Closed-walk bounds for the Kitaev model on a 2/7-depleted square lattice, K = (1, 1, 1, 1)

Spins 1/2, with their three Pauli matrices Γ, sit on an infinite square lattice with 2/7 of its sites removed. Its 2D cell has five sites (A1, A2, B1, B2, C), and C(0,1) is C shifted by (0,1) cells. Each cell's seven bonds form four symmetry classes:
class 1, K₁ = 1: A1–C, A2–C(0,1) (making three-site paths)
class 2, K₂ = 1: A1–B2, A2–B1 (making dimers)
class 3, K₃ = 1: A1–B1, A2–B2 (making dimers)
class 4, K₄ = 1: B1–B2(1,0) (making dimers)
A site uses a different Γ for each of its bonds in H = Σ K ΓᵢΓⱼ. Bound the ground-state energy per site, e, without assuming a flux sector.

Bounds are rounded outwards (lower ones down, upper ones up). Gaps come from the printed bounds.

Kitaev's mapping turns H into free Majorana fermions with conserved bond signs uᵢⱼ = −uⱼᵢ = ±1. For the best signs, e = −⟨|ε|⟩/2, averaged over the eigenvalues ε of Mᵢⱼ = iKuᵢⱼ. Row sums show |ε| ≤ 3. The moments μₙ = ⟨εⁿ⟩ count closed walks, and odd loops cancel against their reverses. Let w₁ be the mean product of iu around these loops, from −1 (π flux) to 1:
w₁: A1–B1–A2–B2, one square a cell
With ΣK² = 3 at A1, 3 at B1 and 2 at C,
  μ₂ = 14/5
  μ₄ = 66/5 + (8/5)w₁
  μ₆ = 362/5 + (96/5)w₁
  μ₈ = 2146/5 + (864/5)w₁

Cauchy–Schwarz gives e ≥ −√μ₂/2 ≥ −0.8367. An even polynomial that touches t = |ε| from above at 1 and 2 uses more:
  44 + 75t² − 12t⁴ + t⁶ − 108t = (t − 1)²(t − 2)²(11 + 6t + t²) ≥ 0.
Averaging gives 108⟨|ε|⟩ ≤ 168 for any flux. So e ≥ −7/9 > −0.7778.

For a trial sector, take u = 1 along each bond as listed, but −1 on A1–B2 and A2(0,1)–B2(0,1), repeated by (1,0) and (0,2). Then w₁ = −1, and this sector has μ₄ = 58/5 and μ₆ = 266/5. Hölder's inequality gives e ≤ −√(μ₂³/μ₄)/2 ≤ −0.6878, and polynomials under |ε| of degree 8, 12, 16, 20 and 60 give −0.7300, −0.7439, −0.7486, −0.7538 and −0.7579. An uncertified band sum is −0.7581.

Any even polynomial above |ε| on [0, 3] bounds e from below once every loop is given its worst flux. A linear program picks one of each degree, and Sturm's theorem checks it. The last two columns describe the uncertified optimum, and like the gap they use the loop relations.
degree | loop types | e ≥ | with loop relations | relative gap to −0.7579 | touches at t | w₁
2 | 0 | −0.8367 | −0.8367 | 10% | 1.7 | –
4 | 1 | −0.8083 | −0.8083 | 6.6% | 1.5, 3.0 | −1
6 | 1 | −0.7748 | −0.7748 | 2.2% | 0.9, 2.2 | −1
8 | 1 | −0.7711 | −0.7711 | 1.7% | 0.8, 2.1, 3.0 | −1
10 | 3 | −0.7643 | −0.7643 | 0.84% | 0.6, 1.7, 2.3 | −0.99
12 | 6 | −0.7643 | −0.7633 | 0.71% | 0.6, 1.7, 2.3, 3.0 | −1
14 | 10 | −0.7622 | −0.7611 | 0.42% | 0.5, 1.4, 2.1, 2.4 | −0.98
16 | 19 | −0.7621 | −0.7601 | 0.29% | 0.5, 1.3, 2.0, 2.3, 3.0 | −0.98
18 | 37 | −0.7621 | −0.7594 | 0.20% | 0.4, 1.1, 1.9, 2.3, 2.5 | −0.99
20 | 81 | −0.7621 | −0.7591 | 0.16% | 0.4, 1.1, 1.8, 2.2, 2.4, 3.0 | −0.99
The 4644 loop relations at degree 20 are among the linear inequalities that follow when two loops' signs fix that of a third.

The best lower bound is the table's entry for degree 20 with loop relations, from a separate polynomial that isn't printed. So −0.7591 ≤ e ≤ −0.7579. At degree 20 with the loop relations, w₁ ≥ −0.9 would force e ≥ −0.7577, so over 95% of those squares have π flux.